Ising square-lattice fragment of seven spins with a mode that stretches three bonds

With Pauli matrices X, Y, Z, and no cut-off on the quanta, whose energy is the unit,
H = h + a†a + gV(a + a†), g = 0.6,
h = 0.5(X₁ + X₂ + X₃ + X₄ + X₅ + X₆ + X₇) − 0.25(Z₁Z₂ + Z₂Z₃ + Z₃Z₄ + Z₄Z₅ + Z₄Z₇ + Z₅Z₆ + Z₆Z₇),
V = Z₁Z₂ + Z₃Z₄ + Z₅Z₆.
Enclose the lowest energy E.

Bounds are rounded outwards (lower ones down, upper ones up). Gaps come from the printed numbers.

h has the lowest level −3.733. With |A|² = A†A, dropping |a + gV|² leaves h − 0.36V² ≥ −5.727, where
V² = 3 + 2(Z₁Z₂Z₃Z₄ + Z₁Z₂Z₅Z₆ + Z₃Z₄Z₅Z₆).
The bound ignores the commutators
C = [h, V] = −i(Y₁Z₂ + Z₁Y₂ + Y₃Z₄ + Z₃Y₄ + Y₅Z₆ + Z₅Y₆),
D = [V, C] = −2(X₁ + X₂ + X₃ + X₄ + X₅ + X₆),
C†C = 6 + 2(X₁X₂ + X₃X₄ + X₅X₆) + 2(Y₁Z₂Y₃Z₄ + Y₁Z₂Z₃Y₄ + Z₁Y₂Y₃Z₄ + Z₁Y₂Z₃Y₄ + Y₁Z₂Y₅Z₆ + Y₁Z₂Z₅Y₆ + Z₁Y₂Y₅Z₆ + Z₁Y₂Z₅Y₆ + Y₃Z₄Y₅Z₆ + Y₃Z₄Z₅Y₆ + Z₃Y₄Y₅Z₆ + Z₃Y₄Z₅Y₆).

Eigenstates have ⟨[H, Va]⟩ = ⟨(C − V)a − gV²⟩ = 0. Adding cg times this and its adjoint turns the square into |a + g(1 − c)V − gcC|², and leaves h − g²[(1 + c²)V² − c(1 − c)D + c²C†C]. Its lowest level, a lower bound on E for any c, is at least −5.675 at c = 0.03, −5.651 at 0.05, −5.623 at 0.1, −5.640 at 0.15 and −5.701 at 0.2 (near the best of eleven values tried, 60 ms in all). For c = 0.1 the operator is
h − 0.3636V² + 0.0324D − 0.0036C†C = −1.1124 + 0.4352(X₁ + X₂ + X₃ + X₄ + X₅ + X₆) + 0.5X₇ − 0.0072(X₁X₂ + X₃X₄ + X₅X₆) − 0.25(Z₁Z₂ + Z₂Z₃ + Z₃Z₄ + Z₄Z₅ + Z₄Z₇ + Z₅Z₆ + Z₆Z₇) − 0.0072(Y₁Z₂Y₃Z₄ + Y₁Z₂Z₃Y₄ + Z₁Y₂Y₃Z₄ + Z₁Y₂Z₃Y₄ + Y₁Z₂Y₅Z₆ + Y₁Z₂Z₅Y₆ + Z₁Y₂Y₅Z₆ + Z₁Y₂Z₅Y₆ + Y₃Z₄Y₅Z₆ + Y₃Z₄Z₅Y₆ + Z₃Y₄Y₅Z₆ + Z₃Y₄Z₅Y₆) − 0.7272(Z₁Z₂Z₃Z₄ + Z₁Z₂Z₅Z₆ + Z₃Z₄Z₅Z₆).

The adiabatic bound works with the coordinate q = (a + a†)/2 instead. The zero-point energy of an oscillator of frequency κ gives a†a ≥ (1 − κ²)q² − (1 − κ)/2, and what is left can be minimized at each q. The lowest level of h + 1.2qV is concave in q, so it lies above its chords, and its slope is at most 3.6 in size. At q = −2.4, −2, …, 2.4 it is at least −10.846, −9.453, −8.081, −6.748, −5.494, −4.418, −3.733, −3.7, −4.319, −5.339, −6.554, −7.863, −9.22. With κ = 0.1 the worst piece is −2.593 + 3.43q + 0.99q² − 0.45, at q ≈ −1.732, so E ≥ −6.014. A finer and wider grid gives −6.011 at κ = 0.1, and a coherent state at q = −1.7 gives E ≤ −5.530.

Ritz gives −4.299 with 1 quantum, −4.745 with 2, −5.271 with 4, −5.539 with 8 and −5.5532067 with 16. From below, E ≥ x if every 128×128 pivot Fₙ = h + n − x − (n + 1)g²VFₙ₊₁⁻¹V is positive, where a completed square shows Fₙ ≥ n/2 for large n. With that and Ritz at 28 quanta, E is in [−5.5532070, −5.5532069] (0.4 s). Relative to the shift from h's level (≈ 1.82) the gaps are 9.5% (square), 3.8% (commutator) and 25% (adiabatic).

uncertified means | h | V² | D | C†C
lowest level at c = 0 | −3.02 | 7.51 | 5.58 | 7.40
at c = 0.1 | −2.82 | 8.01 | 4.25 | 7.55
Ritz state, with ⟨a†a⟩ ≈ 2.9 | −2.66 | 8.28 | 3.39 | 8.37

As g varies, with the lower bounds on the left:
g | square | commutator (c) | adiabatic (κ) | E | coherent state
0.15 | −3.813 | −3.787 (0.2) | −3.898 (0.8) | [−3.772, −3.771] | −3.749
0.3 | −4.085 | −3.987 (0.2) | −4.189 (0.5) | [−3.928, −3.927] | −3.850
0.45 | −4.662 | −4.516 (0.15) | −4.814 (0.2) | [−4.421, −4.420] | −4.358
0.6 | −5.727 | −5.623 (0.1) | −6.011 (0.1) | [−5.554, −5.553] | −5.530
0.9 | −9.476 | −9.436 (0.05) | −9.891 (0.05) | [−9.403, −9.402] | −9.397
1.2 | −15.046 | −15.025 (0.03) | −15.503 (0) | [−15.005, −15.004] | −14.994